Building Bazley's bound for ¹A₁, ³A₁ and ³B₂ in BeH₂⁴⁺ (isosceles triangle with apex angle 45°, R = 1.25 bohr)

Two electrons move in the continuum around fixed nuclei: H(1) and H(2) are each a distance R from Be, at an angle of 45°, where R = 1.25. In atomic units Ĥ = h₁ + h₂ + 1/r₁₂, with h = −∇²/2 − 1/r_H(1) − 4/r_Be − 1/r_H(2). Energies omit the nuclear repulsion, 1/0.957 + 2·4/1.25 ≈ 7.445. The point group is C2v, with H(1) at (0, 0.48, −0.77), Be at (0, 0, 0.38) and H(2) at (0, −0.48, −0.77). In each of the sectors ¹A₁ (totally symmetric), ³A₁ and ³B₂ (transforming like y), the levels are E₀ ≤ E₁ ≤ …, with each multiplet counted once. Which configurations carry the lower bound on E₀?

Bounds are rounded outwards (lower ones down, upper ones up). Gaps and percentages come from the printed numbers.

The states of h below −0.85 are counted by the eigenvalues above 1 of its Birman–Schwinger kernel. Expanding that in 1950 Sturmians, with a bound on the rest, shows that eigenvalue number 31 is at most 0.956, so there are only 30: 13×a₁ + 7×b₂ + 7×b₁ + 3×a₂. Gaussian orbitals |i⟩ approximate those, and 7×a₁ + 4×b₂ + 3×b₁ + a₂ more, marked °, allow for correlation. Bounds on their residuals prove h ≥ Σ eᵢ|i⟩⟨i| − 0.85(1 − P), where P projects on all 45. These are the main ones used below, with their radius about the centre of charge, their mean inverse distance from each kind of centre (which shows where they sit) and their e:

orbital | √⟨r²⟩ | ⟨1/r_H(1)⟩ | ⟨1/r_Be⟩ | e
1a₁ | 0.567 | 0.82 | 3.99 | −9.617
2a₁ | 1.04 | 1.42 | 1.09 | −4.452
1b₂ | 1.20 | 0.89 | 1.05 | −3.528
3a₁ | 1.6 | 0.53 | 1.08 | −3.014
4a₁ | 1.8 | 0.81 | 0.78 | −2.221
2b₂ | 1.7 | 0.82 | 0.72 | −2.170
5a₁ | 2.3 | 0.60 | 0.56 | −1.933
3b₂ | 2.7 | 0.46 | 0.53 | −1.695
7a₁ | 3.1 | 0.33 | 0.52 | −1.504
8a₁ | 3.5 | 0.44 | 0.42 | −1.218
4b₂ | 3.4 | 0.42 | 0.39 | −1.186
7b₂ | 4.6 | 0.29 | 0.32 | −0.993
14a₁° | 2.6 | 0.77 | 0.72 | −0.614
8b₂° | 2.7 | 0.73 | 0.75 | −0.532
15a₁° | 2.6 | 0.81 | 0.86 | −0.327
9b₂° | 2.4 | 1.26 | 0.73 | −0.238
19a₁° | 0.96 | 1.33 | 2.84 | 2.421
20a₁° | 0.89 | 0.77 | 5.07 | 5.717

Without repulsion a configuration has its bare energy, the sum of its e. A state with an electron outside P is only known to lie above −9.617 − 0.85 = −10.467, a ceiling on every bound from these orbitals. Bazley's projection restores part of the repulsion: by Cauchy–Schwarz, 1/r₁₂ is at least the operator that is (Q r₁₂ Q)⁻¹ on a set Q of configurations and 0 elsewhere, so that replacement lowers every level. A bound is set either by an eigenvalue of the matrix inside Q or by something left outside. Q starts from the lowest configuration. Each later step adds the lowest one outside if that holds the bound down, and otherwise the one that gains most at that step. The first few give a certificate: with their bare energies D on a diagonal and a rounded matrix M ≥ Q r₁₂ Q, completing squares in D + M⁻¹ − x leaves as many negative ones as there are eigenvalues below x. That is done with the exact M⁻¹ and shown rounded, without terms under 0.0005, and rounding M and x can leave it a little below the table's row for the same configurations. The conclusions use each table's last row, and not these short certificates.

¹A₁ has 20·21/2 (a₁⊗a₁) + 11·12/2 (b₂⊗b₂) + 10·11/2 (b₁⊗b₁) + 4·5/2 (a₂⊗a₂) = 341 configurations. From above, 128 correlated Gaussians give −16.8981, which leaves 2.3359 to recover from bare (1a₁)².

added to Q | its bare energy | bound set by | E₀ ≥ | recovered
(1a₁)² | −9.617 − 9.617 = −19.234 | Q's matrix | −17.415 | 77.9%
1a₁ 3a₁ | −9.617 − 3.014 = −12.631 | Q's matrix | −17.378 | 79.5%
1a₁ 20a₁° | −9.617 + 5.717 = −3.900 | Q's matrix | −17.347 | 80.8%
1a₁ 2a₁ | −9.617 − 4.452 = −14.069 | Q's matrix | −17.319 | 82.0%
1a₁ 15a₁° | −9.617 − 0.327 = −9.944 | Q's matrix | −17.306 | 82.5%
1a₁ 7a₁ | −9.617 − 1.504 = −11.121 | Q's matrix | −17.291 | 83.2%
1a₁ 19a₁° | −9.617 + 2.421 = −7.196 | Q's matrix | −17.278 | 83.7%
all 341 |  | Q's matrix | −17.056 | 93.2%

For the first three, with x = −17.352:

rows of M | rows of M⁻¹, to four decimals | diagonal of D + M⁻¹ − x
0.551  −0.131  −0.071 | 1.8938  0.2032  0.2378 | 0.0118
−0.131  1.346  −0.107 | 0.2032  0.7745  0.1481 | 5.4955
−0.071  −0.107  0.657 | 0.2378  0.1481  1.5719 | 15.0239

The quadratic form is about 15.024(v₃ + 0.016v₁ + 0.010v₂)² + 5.494(v₂ + 0.037v₁)² + 0.0007v₁². Outside Q nothing is below 1a₁ 2a₁ at −14.069, so E₀ ≥ −17.352, against the table's −17.347.

³A₁ has 20·19/2 (a₁⊗a₁) + 11·10/2 (b₂⊗b₂) + 10·9/2 (b₁⊗b₁) + 4·3/2 (a₂⊗a₂) = 296 configurations. From above, 256 correlated Gaussians give −13.1948, which leaves 0.8742 to recover from bare 1a₁ 2a₁.

added to Q | its bare energy | bound set by | E₀ ≥ | recovered
1a₁ 2a₁ | −9.617 − 4.452 = −14.069 | Q's matrix | −13.289 | 89.2%
1a₁ 4a₁ | −9.617 − 2.221 = −11.838 | Q's matrix | −13.273 | 91.1%
1a₁ 5a₁ | −9.617 − 1.933 = −11.550 | Q's matrix | −13.266 | 91.9%
2a₁ 3a₁ | −4.452 − 3.014 = −7.466 | Q's matrix | −13.261 | 92.4%
1a₁ 14a₁° | −9.617 − 0.614 = −10.231 | Q's matrix | −13.258 | 92.8%
1a₁ 8a₁ | −9.617 − 1.218 = −10.835 | Q's matrix | −13.251 | 93.6%
1a₁ 19a₁° | −9.617 + 2.421 = −7.196 | Q's matrix | −13.247 | 94.0%
all 296 |  | Q's matrix | −13.206 | 98.7%

For the first three, with x = −13.267:

rows of M | rows of M⁻¹, to four decimals | diagonal of D + M⁻¹ − x
1.281  −0.249  0.202 | 0.8103  0.1030  −0.0611 | 0.0083
−0.249  1.824  −0.227 | 0.1030  0.5682  0.0471 | 1.9972
0.202  −0.227  2.297 | −0.0611  0.0471  0.4454 | 2.1624

The quadratic form is about 2.162(v₃ − 0.028v₁ + 0.022v₂)² + 1.996(v₂ + 0.052v₁)² + 0.0011v₁². Outside Q nothing is below 1a₁ 3a₁ at −12.631, so E₀ ≥ −13.267, against the table's −13.266.

³B₂ has 20·11 (a₁⊗b₂) + 10·4 (b₁⊗a₂) = 260 configurations. From above, 256 correlated Gaussians give −12.2457, which leaves 0.8993 to recover from bare 1a₁ 1b₂.

added to Q | its bare energy | bound set by | E₀ ≥ | recovered
1a₁ 1b₂ | −9.617 − 3.528 = −13.145 | Q's matrix | −12.347 | 88.7%
1a₁ 3b₂ | −9.617 − 1.695 = −11.312 | Q's matrix | −12.328 | 90.8%
1a₁ 2b₂ | −9.617 − 2.170 = −11.787 | Q's matrix | −12.323 | 91.4%
1b₂ 3a₁ | −3.528 − 3.014 = −6.542 | Q's matrix | −12.317 | 92.1%
1a₁ 9b₂° | −9.617 − 0.238 = −9.855 | Q's matrix | −12.313 | 92.5%
1a₁ 7b₂ | −9.617 − 0.993 = −10.610 | Q's matrix | −12.305 | 93.4%
1a₁ 8b₂° | −9.617 − 0.532 = −10.149 | Q's matrix | −12.299 | 94.1%
all 260 |  | Q's matrix | −12.256 | 98.9%

For the first three, with x = −12.324:

rows of M | rows of M⁻¹, to four decimals | diagonal of D + M⁻¹ − x
1.253  −0.312  −0.180 | 0.8349  0.1009  0.0815 | 0.0139
−0.312  2.517  0.080 | 0.1009  0.4101  −0.0084 | 1.4221
−0.180  0.080  1.744 | 0.0815  −0.0084  0.5822 | 1.1192

The quadratic form is about 1.422(v₂ + 0.071v₁ − 0.006v₃)² + 1.119(v₃ + 0.073v₁)² + 0.0007v₁². Outside Q nothing is below 1a₁ 4b₂ at −10.803, so E₀ ≥ −12.324, against the table's −12.323.

Taking out of the full Q every configuration with an orbital of one symmetry lowers the bounds by:

orbitals | ¹A₁ | ³A₁ | ³B₂
a₁ | 2.178 (to bare (1a₁)²) | 0.863 (to bare 1a₁ 2a₁) | 0.889 (to bare 1a₁ 1b₂)
b₂ | 0.037 | 0.005 | 0.889 (to bare 1a₁ 1b₂)
b₁ | 0.033 | 0.004 | 0.005
a₂ | 0.001 | under 0.001 | 0.005

The full bounds took 18 s. In the vector that attains each (uncertified), the slack comes from the projected repulsion and from replacing h by e. Those two parts reach from the unrounded bound up to that vector's own true energy, and so need not add up to the gap to the Gaussians' upper bound. That gap is also given relative to the ionization energy (the ion's ground energy, from a separate trial function, less this level's upper bound: −9.614 + 16.898 = 7.284 for ¹A₁, −9.614 + 13.194 = 3.580 for ³A₁, −9.614 + 12.245 = 2.631 for ³B₂).

sector | leading weights | true − projected repulsion | ⟨h₁ + h₂⟩ − bare | gap
¹A₁ | (1a₁)² 0.987, 1a₁ 2a₁ 0.0047, 1a₁ 3a₁ 0.0036 | 2.2380 − 2.0786 = 0.1594 | 0.0134 | 0.1579 (2.2%)
³A₁ | 1a₁ 2a₁ 0.988, 1a₁ 4a₁ 0.0054, 1a₁ 5a₁ 0.0020 | 0.8382 − 0.8328 = 0.0054 | 0.0071 | 0.0112 (0.31%)
³B₂ | 1a₁ 1b₂ 0.974, 1a₁ 3b₂ 0.011, 1a₁ 2b₂ 0.0095 | 0.8454 − 0.8391 = 0.0063 | 0.0050 | 0.0103 (0.39%)